A ring of 26 squares around 1/4 of a flux quantum

· A B C D E ·
F G H ○ I J ·
K L M ○ N O P
Q R ○ ○ ○ S T
U V W X Y Z ·

A flux f = 1/4 threads the hole ○, and the lettered unit squares are field-free, with Neumann walls. Bound the lowest eigenvalue λ₁ of the continuum magnetic Laplacian.

Bounds, including those on the difference between two levels, are rounded outwards (lower ones down, upper ones up). Gaps and that difference come from the printed bounds.

For an upper bound, let ψ have constant modulus, and let its phase change only across the strips from the hole to the outside: C, W, X and Y of length 1; IJ, QR and ST of length 2; BHM, DIN, FGH, KLM and NOP of length 3. They cross at right angles in H, I, M and N, and add like resistors, to Σ1/length = 43/6, so λ₁ ≤ (π/2)²/(26×43/6) ≤ 0.0133.

From below, split ψ into its means on the squares and a remainder, which costs at least π². That gives 1/λ₁ ≤ 1/a + 1/π², where a is the lowest level of the squares' graph Laplacian, with the phase π/2 on VW. Less 0.00803, that matrix has these Gaussian pivots:

square | neighbours | diagonal | pivot
A | B G | 1.99197 | 1.992
B | A C H | 2.99197 | 2.490
C | B D | 1.99197 | 1.590
D | C E I | 2.99197 | 2.363
E | D J | 1.99197 | 1.569
F | G K | 1.99197 | 1.992
G | A F H L | 3.99197 | 2.853
H | B G M | 2.99197 | 1.889
I | D J N | 2.99197 | 2.438
J | E I O | 2.99197 | 1.681
K | F L Q | 2.99197 | 2.374
L | G K M R | 3.99197 | 2.894
M | H L | 1.99197 | 0.861
N | I O | 1.99197 | 1.407
O | J N P S | 3.99197 | 2.149
P | O T | 1.99197 | 1.527
Q | K R U | 2.99197 | 2.377
R | L Q V | 2.99197 | 1.647
S | O T Z | 2.99197 | 2.377
T | P S | 1.99197 | 0.615
U | Q V | 1.99197 | 1.372
V | R U W | 2.99197 | 1.048
W | V X | 1.99197 | 1.038
X | W Y | 1.99197 | 1.028
Y | X Z | 1.99197 | 1.019
Z | S Y | 1.99197 | 0.00026

All 26 are positive, so a > 0.00803 and λ₁ ≥ 0.00802. On Crouzeix–Raviart triangles of diameter h:

h | edges | Liu's bound | linear Ritz | gap/Ritz | time
1 | 174 | 0.0086 | 0.0104 | 17% | 30 ms
1/2 | 660 | 0.00912 | 0.00981 | 7.0% | 60 ms
1/4 | 2568 | 0.00931 | 0.00959 | 2.9% | 0.1 s
1/8 | 10128 | 0.00938 | 0.00950 | 1.3% | 0.5 s

Given Liu's bound on a higher level, Lehmann–Goerisch with quartic elements encloses two.

f | graph bound | given | λ₁ | λ₂ | strips' bound
1/10 | 0.00129 | λ₃ ≥ 0.254 | 0.001530 to 0.001531 | 0.1031 to 0.1032 | 3π²/13975 ≤ 0.00212
1/5 | 0.00516 | λ₃ ≥ 0.276 | 0.006080 to 0.006081 | 0.08942 to 0.08943 | 12π²/13975 ≤ 0.00848
1/4 | 0.00802 | λ₃ ≥ 0.29 | 0.009442 to 0.009443 | 0.08116 to 0.08118 | 3π²/2236 ≤ 0.0133
3/10 | 0.0113 | λ₃ ≥ 0.305 | 0.01347 to 0.01348 | 0.07268 to 0.07269 | 27π²/13975 ≤ 0.0191
2/5 | 0.0196 | λ₃ ≥ 0.336 | 0.02311 to 0.02312 | 0.05658 to 0.05659 | 48π²/13975 ≤ 0.0339
9/20 | 0.0237 | λ₃ ≥ 0.349 | 0.02791 to 0.02792 | 0.05009 to 0.05010 | 243π²/55900 ≤ 0.0430
1/2 | 0.0258 | λ₃ ≥ 0.354 | 0.03035 to 0.03036 | 0.04707 to 0.04709 | 3π²/559 ≤ 0.0530

At f = 1/2 they avoid crossing by 0.0167 to 0.0168, and the lower quartic state has these probabilities, in percent and uncertified:

  · 6.2 6.0 5.3 4.4 4.0   ·
6.1 6.1 6.1   ○ 3.8 3.5   ·
5.6 5.7 5.9   ○ 3.1 2.6 2.3
4.9 4.6   ○   ○   ○ 1.5 1.8
4.3 3.5 1.7 0.4 0.1 0.5   ·